Zero-point energy of ⁷⁵As¹⁶O⁺ from local energies

The ¹Σ⁺ state of ⁷⁵As¹⁶O⁺, not rotating, is modelled in cm⁻¹ on the whole line by

H = −6.19 d²/dx² + V, V = 48390y² + 3400y³ + 1800y⁴, y = 1 − e⁻ˣ < 1.

Here x = 2.2(r − 1.584) for a bond length r in Å, and the reduced mass 13.181 u gives the kinetic coefficient K = 6.19. V was fitted to CCSD(T)/def2-TZVPP energies from 1.40 to 1.82 Å (rms error 0.6 cm⁻¹ about its unrounded minimum) and made to keep a single well outside that range; the rounded numbers define H.

Enclose the lowest eigenvalue E₀, and test the spectroscopic formulas for ⁷⁵As¹⁶O⁺ against it. All claims are about this model, not about experiment.

Bounds, including any figure marked "at least", are rounded outwards (lower ones down, upper ones up). Slacks and percentages come from the printed numbers.

Expanding, V = 48390(x² − 0.9297x³ + 0.5151x⁴ + …). Perturbation theory then gives levels Y₀₀ + ωₑ(v + ½) − ωₑxₑ(v + ½)², with ωₑ = 2√(6.19·48390) = 1094.594171, ωₑxₑ = 5.249530 and Dunham's constant Y₀₀ = 0.025295.

A Morse curve D(y − η)² has levels (2v + 1)√(KD)(1 − η) − K(v + ½)². With D = 46823 and η = −0.0004, V minus that curve is about −0.007492 − 37.46y + 1567y² + 3400y³ + 1800y⁴, which is at least −0.23 (lowest at y = 0.012). So

E₀ ≥ √(6.19·46823)·1.0004 − 6.19/4 − 0.23 ≥ 536.8.

For A = d/dx + W(y), H = K A†A + U with U = V − KW² + K(1 − y)dW/dy, so E₀ ≥ min U. A linear W repeats the Morse comparison. A term wy² in W would cancel the 3400y³ at w ≈ 3.11, and keeps U bounded below for |w| < √(1800/6.19) = 17.1. Take

W = −0.4649 + 88.415y + 3.1y²,
U ≈ 545.951 − 0.04168y − 19.08y² + 6.809y³ + 1741y⁴.

U has minima 545.899 at y = −0.075 and 545.898 at y = 0.073, so E₀ ≥ 545.89. That removes 99% of the Morse bound's slack. It is still 0.12 under the best upper bound below, 546.009592. In an uncertified grid solution the discarded K⟨A†A⟩ accounts for 6.5×10⁻⁵ cm⁻¹, and the rest is the mean of U above the bound.

From above, take φ = exp(−87.95x − 88.4e⁻ˣ). Integrating by parts, 176.8⟨yⁿ⁺¹⟩ = (0.9 − n)⟨yⁿ⟩ + n⟨yⁿ⁻¹⟩, so ⟨y⟩ = 0.005090, ⟨y²⟩ = 0.0056532294, ⟨y³⟩ = 2.241×10⁻⁵ and ⟨y⁴⟩ = 9.5660×10⁻⁵. The kinetic energy is 6.19·87.95/2, and

E₀ ≤ ⟨H⟩ ≈ 272.20525 + 273.55977 + 0.07620 + 0.17219, at most 546.0135.

The local energy Hφ/φ ≈ 545.94 − 54.72y + 17.87y² + 3400y³ + 1800y⁴ has variance σ² = 12.079. Also V ≥ 46900(y + 0.0012)² − 3, which puts E₁ above 1601. Temple's inequality, E₀ ≥ ⟨H⟩ − σ²/(E₁ − ⟨H⟩), then lowers ⟨H⟩ by 12.079/(1601 − 546.0135) ≈ 0.01145, to E₀ ≥ 546.0019.

Now multiply φ by a polynomial F(y). Any positive ψ gives Barta's bound E₀ ≥ min Hψ/ψ, which is the factorization with W = −ψ′/ψ; a linear program chooses F for it. Temple's bound uses the F of lowest energy (Ritz's). Each slack is the distance below 546.009592, relative to the anharmonic shift |E₀ − ωₑ/2| = 1.29.

degree ≤ | Barta | slack | Temple | slack | Ritz (upper) | time
0 | −1757.8 | 179000% | 546.0019 | 0.60% | 546.0135 | 200 ms
2 | 539.0 | 543% | 546.0018 | 0.60% | 546.0134 | 300 ms
4 | 545.67 | 26% | 546.009579 | 0.0010% | 546.009595 | 400 ms
6 | 545.993 | 1.3% | 546.009591 | 7.8×10⁻⁵% | 546.009592 | 600 ms
8 | 546.00932 | 0.021% | 546.009591 | 7.8×10⁻⁵% | 546.009592 | 1.3 s

Barta's certificate for degree ≤ 6 is F = 1 + 0.015104y − 0.00342y² − 1.034y³ − 1.2y⁴ − 0.72y⁵ + 1.945y⁶. Its local energy dips to 545.9934 at y = −0.153, 545.9934 at y = −0.014, 545.9934 at y = 0.111 and 5709 at y = 1.000, while φ has an rms width of 0.075 in y. Sturm's theorem shows that neither F nor (H − 545.993)(Fφ)/φ has a root with y ≤ 1.

Barta's bound passes Temple's for φ alone at degree 8. For ⁷⁵As¹⁶O⁺ the best enclosure is 546.009591 ≤ E₀ ≤ 546.009592 cm⁻¹. Hence ωₑ/2 = 547.30 is too high by at least 1.2, ωₑ/2 − ωₑxₑ/4 = 545.9847 is too low by at least 0.024 and ωₑ/2 − ωₑxₑ/4 + Y₀₀ = 546.009998 is too high by at least 0.00040.

Gaps and ratios use the printed bounds unless stated. Intermediate decimals and uncertified values are each rounded from full precision. The final lower bound is the table's at degree 6, and the worked certificates are lower rungs.